Density-matrix conditions for a triakis tetrahedron in the Hubbard model

The eight sites have one orbital each, and the 18 bonds are 1–2–3–4, 1–3, 1–4, 1–5, 1–6, 1–7, 2–4, 2–5, 2–6, 2–8, 3–5, 3–7, 3–8, 4–6, 4–7 and 4–8. The Hamiltonian is H = −t Σ hᵢⱼ + U Σ nᵢ↑nᵢ↓, where hᵢⱼ = Σσ (c†ᵢσ cⱼσ + h.c.) hops along a bond. Here t = −1 and U = 8, so energies are in units of |t|.

We bound E₀, the lowest energy of this finite lattice model with seven electrons and any spin, by minimizing ⟨H⟩ under conditions that every two-electron density matrix obeys. The dual solutions are verified in interval arithmetic.

Bounds are rounded outwards (lower ones down, upper ones up). Gaps, gains and their percentages come from the printed numbers.

The one-electron levels are −1.854, −1.618 (three times), 0.618 (three times) and 4.854, so seven free electrons leave an open shell, with five in the three orbitals at −1.618. The best determinant found gives E₀ ≤ −5.199 and a Lanczos vector of spin 1/2 over 3920 determinants gives E₀ ≤ −5.872, a correlation energy of 0.673.

Averaged over spin rotations and the 24 permutations of the sites that preserve H, the one- and two-electron density matrices have 87 distinct entries, which fix ⟨H⟩ and are tied by ⟨Σnᵢ⟩ = 7 and ⟨c†c(Σnᵢ − 7)⟩ = 0. Condition D asks for ⟨A†A⟩ ≥ 0 for every combination A of products cc, which gives blocks of 36 singlet and 28 triplet pairs. Alone, it lets all 21 electron pairs take the ground state of two electrons with the one-body terms divided by 6. That energy is at least −0.5673 for a singlet and −0.5787 for a triplet, so E₀ ≥ 21×(−0.5787) = −12.1527. This puts 3.50 electrons in one orbital.

Q does the same for c†c†, and G for c†c less a constant, with 64 charge and 64 spin operators. T1 and T2 ask for ⟨A†A + AA†⟩ ≥ 0 with A made of ccc or of c†cc, in which three-electron terms cancel; T2 has 512 spin-½ and 224 spin-3/2 operators. Symmetry splits the blocks further.

conditions | largest block | seconds | E₀ ≥ | gap/correlation energy
DQ | 12 | 0.07 | −8.828 | 439%
DG | 16 | 0.1 | −7.274 | 208%
DQG | 16 | 0.1 | −7.181 | 195%
DQG + T1 | 42 | 0.2 | −6.741 | 129%
DQG + T2 terms within a bond | 29 | 0.1 | −7.027 | 172%
DQG + T2 terms on any two sites | 44 | 0.2 | −6.941 | 159%
DQG + T1 + T2 | 128 | 2.4 | −6.516 | 96%
DQG at Sᶻ = ½, without the spin average | 32 | 0.4 | −7.076 | 179%

The optima found violate the missing conditions by these lowest eigenvalues, for A with a unit vector of coefficients over distinct products of spin orbitals.

optimum | Q (singlet, triplet) | G (charge, spin) | T1 (spin ½, 3/2) | T2 (spin ½, 3/2)
D | −2.5, −0.75 | −5.8, −0.94 | −2.5, −0.75 | −4.9, −0.94
DQ | imposed | −0.44, −0.51 | −0.14, −0.11 | −0.56, −0.57
DG | −0.070, ≥ 0 | imposed | −0.14, −0.043 | −0.20, −0.097
DQG | imposed | imposed | −0.090, −0.034 | −0.12, −0.073
DQG + T1 | imposed | imposed | imposed | −0.022, −0.032

A most violated T2 operator at the DQG optimum has 0%, 58% and 42% of its weight on one, two and three sites. Of the 0.665 that T1 and T2 gain together, T1 alone brings 66% and T2 within bonds 23%. Taking one block out of DQG lowers its unrounded bound by 1.011 for D's singlets, 0.176 for G's spin block, 0.103 for D's triplets, 0.093 for Q's singlets and 0.043 for G's charge block, and by under 0.001 for Q's triplets. Some of the uncertified optimal moments compare with the symmetry-averaged trial state's as follows.

moment | DQ | DQG | all five | trial state
⟨n₁⟩ | 0.885 | 0.869 | 0.875 | 0.863
⟨n₅⟩ | 0.865 | 0.881 | 0.875 | 0.887
⟨n₁↑n₁↓⟩ | 0.014 | 0.022 | 0.031 | 0.035
⟨n₅↑n₅↓⟩ | 0.009 | 0.013 | 0.018 | 0.020
⟨h₁₂⟩ | −0.269 | −0.276 | −0.318 | −0.327
⟨h₁₅⟩ | −0.661 | −0.552 | −0.513 | −0.470
⟨S₁·S₂⟩ | −0.018 | 0.005 | 0.010 | 0.061
⟨S₁·S₅⟩ | −0.276 | −0.107 | −0.120 | −0.111
natural occupation 3 | 1.524 | 1.374 | 1.390 | 1.333
natural occupation 4 | 1.524 | 1.374 | 1.390 | 1.333
natural occupation 5 | 0.208 | 0.394 | 0.422 | 0.489

As U varies, the first three rungs give these lower bounds.

U | best determinant | trial spin | E₀ ≤ | DQ | DG | DQG | last gap/correlation energy
−4 | −19.481 | 1/2 | −19.926 | −85.910 | −21.146 | −21.144 | 274%
1 | −10.273 | 1/2 | −10.360 | −10.710 | −10.547 | −10.438 | 90%
2 | −8.794 | 1/2 | −9.151 | −10.096 | −9.567 | −9.430 | 78%
4 | −6.563 | 1/2 | −7.421 | −9.417 | −8.300 | −8.186 | 89%
8 | −5.199 | 1/2 | −5.872 | −8.828 | −7.274 | −7.181 | 195%
16 | −4.854 | 3/2 | −4.996 | −8.424 | −6.723 | −6.630 | 1151%